Rydberg blockade on a 16-site fragment of the face-centred cubic lattice, at detuning Δ = 2

Among 16 atoms, the blockaded pairs are 1–2, 1–3, 2–3, 2–4, 3–4, 3–6, 4–6, 4–8, 5–7, 5–9, 5–10, 7–10, 8–9, 8–12, 9–10, 9–13, 10–13, 11–12, 11–14, 11–15, 12–15, 12–16, 14–15, 15–16. No such pair may be doubly excited. In units of half the Rabi frequency, H = −Σ σˣᵢ − Δk on the allowed configurations, where k counts excited atoms and Δ = 2. Bound the lowest energy E₀.

Bounds, including those on Hψ/ψ, ⟨k⟩ and the cliques' levels, are rounded outwards (lower ones down, upper ones up). Widths come from the printed bounds.

Keeping the blockade only inside the cliques {1,2}, {3,4,6}, {5,7}, {8,12}, {9,10,13}, {11,14,15}, {16} enlarges the space, which can only lower the energy. Each clique is then a superatom whose drive grows as √size, with lowest level −(2 + √(4 + 4×3))/2 = −3, −(2 + √(4 + 4×2))/2 > −2.733 and −(2 + √(4 + 4×1))/2 > −2.415, so E₀ ≥ −3×3 − 3×2.733 − 2.415 = −19.614.

Off-diagonal elements are ≤ 0, so E₀ ≥ min Hψ/ψ for any ψ > 0 (Barta). The N(k) configurations with k excitations leave at most F(k) atoms free to be excited. Take ψ = 1.23ᵏ. Then Hψ/ψ (last column) is lowest for an excited set that leaves the most free:
k | N | such a set | its free atoms | F | −k/1.23 − 2k − 1.23F ≥
0 | 1 | {} | {1…16} | 16 | −19.68
1 | 16 | {1} | {4…16} | 13 | −18.81
2 | 96 | {1,6} | {5,7…16} | 11 | −19.16
3 | 269 | {1,5,13} | {4,6,8,11,12,14,15,16} | 8 | −18.28
4 | 364 | {1,5,6,13} | {8,11,12,14,15,16} | 6 | −18.64
5 | 243 | {1,5,6,8,13} | {11,14,15,16} | 4 | −18.99
6 | 75 | {1,5,6,8,13,16} | {11,14} | 2 | −19.34
7 | 8 | {1,5,6,8,11,13,16} | {} | 0 | −19.7
So this ψ gives E₀ ≥ −19.70. From above, ψ = 2.2ᵏ weights the rows by N×4.84ᵏ ≈ 1, 77.4, 2249, 30,499, 199,748, 645,406, 964,125, 497,746. The unrounded weights give ⟨k⟩ ≥ 5.723, so E₀ ≤ −(2 + 2/2.2)⟨k⟩ ≤ −16.64.

Now let ψ be any function of k. Barta gives E₀ ≥ −19.14 if every ratio r(k) = ψ(k+1)/ψ(k) has F(k)r(k) ≤ 19.14 − 2k − k/r(k−1). Rounding each down:
  r(0) = 19.14/16 → 1.196
  r(1) = (19.14 − 2 − 1/1.196)/13 → 1.254
  r(2) = (19.14 − 4 − 2/1.254)/11 → 1.231
  r(3) = (19.14 − 6 − 3/1.231)/8 → 1.337
  r(4) = (19.14 − 8 − 4/1.337)/6 → 1.358
  r(5) = (19.14 − 10 − 5/1.358)/4 → 1.364
  r(6) = (19.14 − 12 − 6/1.364)/2 → 1.37
and finally 19.14 − 14 − 7/1.37 ≈ 0.031 ≥ 0. This is a tridiagonal eigenproblem with squared off-diagonals (k+1)F(k) = 16, 26, 33, 32, 30, 24, 14. Rayleigh's upper bound replaces F(k) by its mean (k+1)N(k+1)/N(k), giving 16, 2²×96/16 ≈ 24.0, 3²×269/96 ≈ 25.2, 4²×364/269 ≈ 21.7, 5²×243/364 ≈ 16.7, 6²×75/243 ≈ 11.1, 7²×8/75 ≈ 5.23.

Or each excited atom brings its own factor:
atoms | neighbours | factor | true occupation ≈
1, 7, 14 | 1: {2,3} | 1.36 | 0.40
6, 13, 16 | 6: {3,4} | 1.79 | 0.84
2, 5, 11 | 2: {1,3,4} | 1.36 | 0.39
8 | 8: {4,9,12} | 1.82 | 0.84
3, 10, 15 | 3: {1,2,4,6} | 0.3 | 0.004
4, 9, 12 | 4: {2,3,6,8} | 0.71 | 0.002
Of the 1072 configurations, none is worse than the first of these three:
  {3,8,10,15} excited, none free: −8 − 3/0.3 − 1/1.82 ≥ −18.550
  {2,6,8,10,15} excited, none free: −10 − 1/1.36 − 1/1.79 − 1/1.82 − 2/0.3 ≥ −18.511
  {1,6,8,10,15} excited, none free: −10 − 1/1.36 − 1/1.79 − 1/1.82 − 2/0.3 ≥ −18.511
So E₀ ≥ −18.550, against −19.70 with one factor.

Barta's and Rayleigh's bounds, each optimized separately, with parameters counted after symmetry and widths relative to the 3.8986 that driving provably gains below −14:
  ψ(k), from the two tridiagonal eigenvalues (7 parameters): [−19.1330, −16.7112], 62%
  a factor per excited atom (6 parameters): [−18.4229, −17.8963], 14%
  × a function of k (12 parameters): [−18.1727, −17.8967], 7.1%
  × a factor per free atom (16 parameters, 0.1 s): [−17.9268, −17.8986], 0.72%
  × second-neighbour pair factors (21 parameters, 0.2 s): [−17.9101, −17.8986], 0.29%
  eigenvector (all 1072 configurations): [−17.8987, −17.8986]

Eigenvectors also give E₀ ≥ −16.4942 at Δ = 1.75 and −19.3496 at 2.25. By concavity in Δ, the ground state's ⟨k⟩ lies between 4(17.8986 − 16.4942) = 5.6176 and 4(19.3496 − 17.8986) = 5.804.